Intermediate Hamiltonians for a Jaffe halo

In the continuum in three dimensions, H = −½∇² + V(r) (ħ = 1, unit mass), with V(r) = −2 ln(1 + 1/r). Bound the lowest level E with ℓ = 2 and with ℓ = 3, by splitting off a solvable Coulomb Hamiltonian H₀ and projecting the rest on N functions. Errors, in brackets, are relative to the binding energy.

Bounds are rounded outwards (lower ones down, upper ones up), and the Sturmians' κ and Z in the safe direction. Errors come from the printed numbers.

Write H = H₀ + W with W > 0. By Cauchy–Schwarz, W ≥ Σ|i⟩(B⁻¹)ᵢⱼ⟨j| for any N functions, where Bᵢⱼ = ⟨i|1/W|j⟩. Bazley takes H₀'s lowest eigenstates, so the levels are bounded below by those of an N×N matrix, but capped at the first level of H₀ that is left out. Ritz's upper bound uses ⟨i|W|j⟩ in place of B⁻¹. Integrals and eigenvalues are enclosed in interval arithmetic, and errors are measured from the middle of a validated node count's interval. The tables give that matrix's lowest eigenvalue, the cap, and the resulting bounds.

For ℓ = 2, −0.18117875 < E < −0.18117874, and the next level is between −0.10700 and −0.10699. The base potential −2.1/r leaves W = 2.1/r − 2 ln(1/r + 1). H₀'s levels begin −0.245, −441/3200 and −0.0882, and its first two reduced radial functions are r³e^(−7r/10) and (1 − 7r/40)r³e^(−21r/40). In the first, ⟨1/W⟩ ≈ 19.0101, whose inverse 0.0526036 replaces ⟨W⟩ ≈ 0.0770650. For N = 2, with normalized functions, B ≈ [[19.01012, −10.00059], [−10.00059, 53.61598]] and B⁻¹ ≈ [[0.0583268, 0.0108793], [0.0108793, 0.0206804]].
N | matrix's lowest | cap | lower | Ritz | lower, next level
1 | −0.1924 | −441/3200 | −0.193 (6.5%) | −0.167 (7.8%) | −0.138 (29%)
2 | −0.18834 | −0.0882 | −0.1884 (4.0%) | −0.1779 (1.8%) | −0.1155 (7.9%)
3 | −0.18711 | −49/800 | −0.1872 (3.3%) | −0.1790 (1.2%) | −0.1131 (5.7%)
4 | −0.18654 | −0.045 | −0.1866 (3.0%) | −0.1793 (1.0%) | −0.1123 (5.0%)
6 | −0.18603 | −49/1800 | −0.1861 (2.7%) | −0.1796 (0.87%) | −0.1116 (4.3%)

The deeper base −5.3/r, tuned for N = 6, has the levels −2809/1800, −0.8778125 and −0.5618. In its lowest state, ⟨1/W⟩ ≈ 0.540096, whose inverse 1.85152 replaces ⟨W⟩ ≈ 2.21862. For N = 2, with normalized functions, B ≈ [[0.540096, −0.188129], [−0.188129, 1.12922]] and B⁻¹ ≈ [[1.96559, 0.327469], [0.327469, 0.940124]].
N | matrix's lowest | cap | lower | Ritz | lower, next level
1 | 0.2910 | −0.8778125 | −0.878 (385%) | 0.659 (464%) | −0.878 (721%)
2 | −0.1359 | −0.5618 | −0.562 (210%) | −0.111 (39%) | −0.562 (425%)
3 | −0.17891 | −2809/7200 | −0.391 (116%) | −0.1771 (2.3%) | −0.391 (265%)
4 | −0.18117248 | −2809/9800 | −0.287 (58%) | −0.181136 (0.024%) | −0.287 (168%)
6 | −0.18118565 | −0.173395 | −0.1811857 (0.0038%) | −0.1811703 (0.0047%) | −0.174 (63%)
The cap sets the lower bound on E at N = 1, 2, 3 and 4.

Bound Coulomb states are not complete, but the Sturmians Sₙ, which are r³ e^(−κr) times Laguerre polynomials orthonormal in the weight 1/r, are. With a base −Z/r, they make H₀ + ½κ² diagonal, with entries κ(n + 3) − Z for n = 0, 1, …. Projecting W on Sₙ/r then proves E ≥ −½κ² if that diagonal plus B⁻¹ is positive, and no omitted entry is negative. Any Z ≥ 2 keeps W positive, and Z is taken about as large as the omitted entries allow. The Ritz column uses its own κ, at which −½κ² is its result. For N = 1, κ = 0.60215 and Z = 2.4 give the entries −0.59355 and 0.0086, and B⁻¹ ≈ 0.593570 lifts the first to 0.000020. For N = 2, κ = 0.601976 and Z = 3 give the entries −1.194072, −0.592096 and 0.00988. Then B ≈ [[0.83480432, −0.047393828], [−0.047393828, 0.84574923]], and the sum [[0.00763662, 0.0673410], [0.0673410, 0.594061]] has determinant 1.8×10⁻⁶.
N | κ | Z | lower | Sturmian Ritz | time
1 | 0.60215 | 2.4 | −0.18130 (0.067%) | −0.1795 (0.93%) | 0.1 s
2 | 0.601976 | 3 | −0.1811876 (0.0049%) | −0.181087 (0.051%) | 0.3 s
3 | 0.6019637 | 3.6 | −0.1811802 (0.00080%) | −0.181165 (0.0076%) | 0.5 s
From below, three Sturmians beat the best result with six bound states.

For ℓ = 3, −0.110620130 < E < −0.110620128, and the next level is between −0.07250 and −0.07249. With the base −2.1/r, H₀'s levels begin −441/3200, −0.0882 and −49/800, and its first two reduced radial functions are r⁴e^(−21r/40) and (1 − 21r/200)r⁴e^(−21r/50). In the first, ⟨1/W⟩ ≈ 42.32814, whose inverse 0.0236249 replaces ⟨W⟩ ≈ 0.0308174. For N = 2, with normalized functions, B ≈ [[42.3281, −18.8976], [−18.8976, 93.8895]] and B⁻¹ ≈ [[0.0259575, 0.00522460], [0.00522460, 0.0117024]].
N | matrix's lowest | cap | lower | Ritz | lower, next level
1 | −0.11419 | −0.0882 | −0.1142 (3.2%) | −0.1069 (3.4%) | −0.0882 (22%)
2 | −0.11261 | −49/800 | −0.1127 (1.9%) | −0.10980 (0.74%) | −0.0758 (4.6%)
3 | −0.11214 | −0.045 | −0.1122 (1.4%) | −0.11013 (0.44%) | −0.0746 (2.9%)
4 | −0.11193 | −441/12800 | −0.1120 (1.2%) | −0.11024 (0.34%) | −0.0742 (2.4%)
6 | −0.11174 | −0.02205 | −0.1118 (1.1%) | −0.11033 (0.26%) | −0.0739 (1.9%)

The deeper base −4.7/r, tuned for N = 6, has the levels −0.6903125, −0.4418 and −2209/7200. In its lowest state, ⟨1/W⟩ ≈ 1.312225, whose inverse 0.762064 replaces ⟨W⟩ ≈ 0.872349. For N = 2, with normalized functions, B ≈ [[1.312225, −0.4130983], [−0.4130983, 2.366223]] and B⁻¹ ≈ [[0.806383, 0.140779], [0.140779, 0.447192]].
N | matrix's lowest | cap | lower | Ritz | lower, next level
1 | 0.0718 | −0.4418 | −0.442 (300%) | 0.183 (265%) | −0.442 (510%)
2 | −0.0905 | −2209/7200 | −0.307 (178%) | −0.080 (28%) | −0.307 (323%)
3 | −0.10948 | −2209/9800 | −0.226 (104%) | −0.1086 (1.8%) | −0.226 (212%)
4 | −0.11061227 | −0.172578 | −0.173 (56%) | −0.110598 (0.020%) | −0.173 (139%)
6 | −0.110620624 | −0.11045 | −0.11062063 (0.00045%) | −0.11061948 (0.00059%) | −0.1105 (52%)
The cap sets the lower bound on E at N = 1, 2, 3 and 4.

With Sturmians, the entries are κ(n + 4) − Z. For N = 1, κ = 0.470414 and Z = 2.35 give the entries −0.468344 and 0.00207, and B⁻¹ ≈ 0.46834447 lifts the first to 4.7×10⁻⁷. For N = 2, κ = 0.4703659 and Z = 2.82 give the entries −0.9385364, −0.4681705 and 0.0021954. Then B ≈ [[1.06372852, −0.0433102971], [−0.0433102971, 1.07007808]], and the sum [[0.00310484, 0.0381119], [0.0381119, 0.467883]] has determinant 1.8×10⁻⁷.
N | κ | Z | lower | Sturmian Ritz | time
1 | 0.470414 | 2.35 | −0.110645 (0.022%) | −0.11023 (0.35%) | 0.1 s
2 | 0.4703659 | 2.82 | −0.1106221 (0.0018%) | −0.110598 (0.020%) | 0.3 s
3 | 0.470363 | 3.2 | −0.11062068 (0.00050%) | −0.1106170 (0.0028%) | 0.5 s
From below, these Sturmians don't beat the best result with six bound states.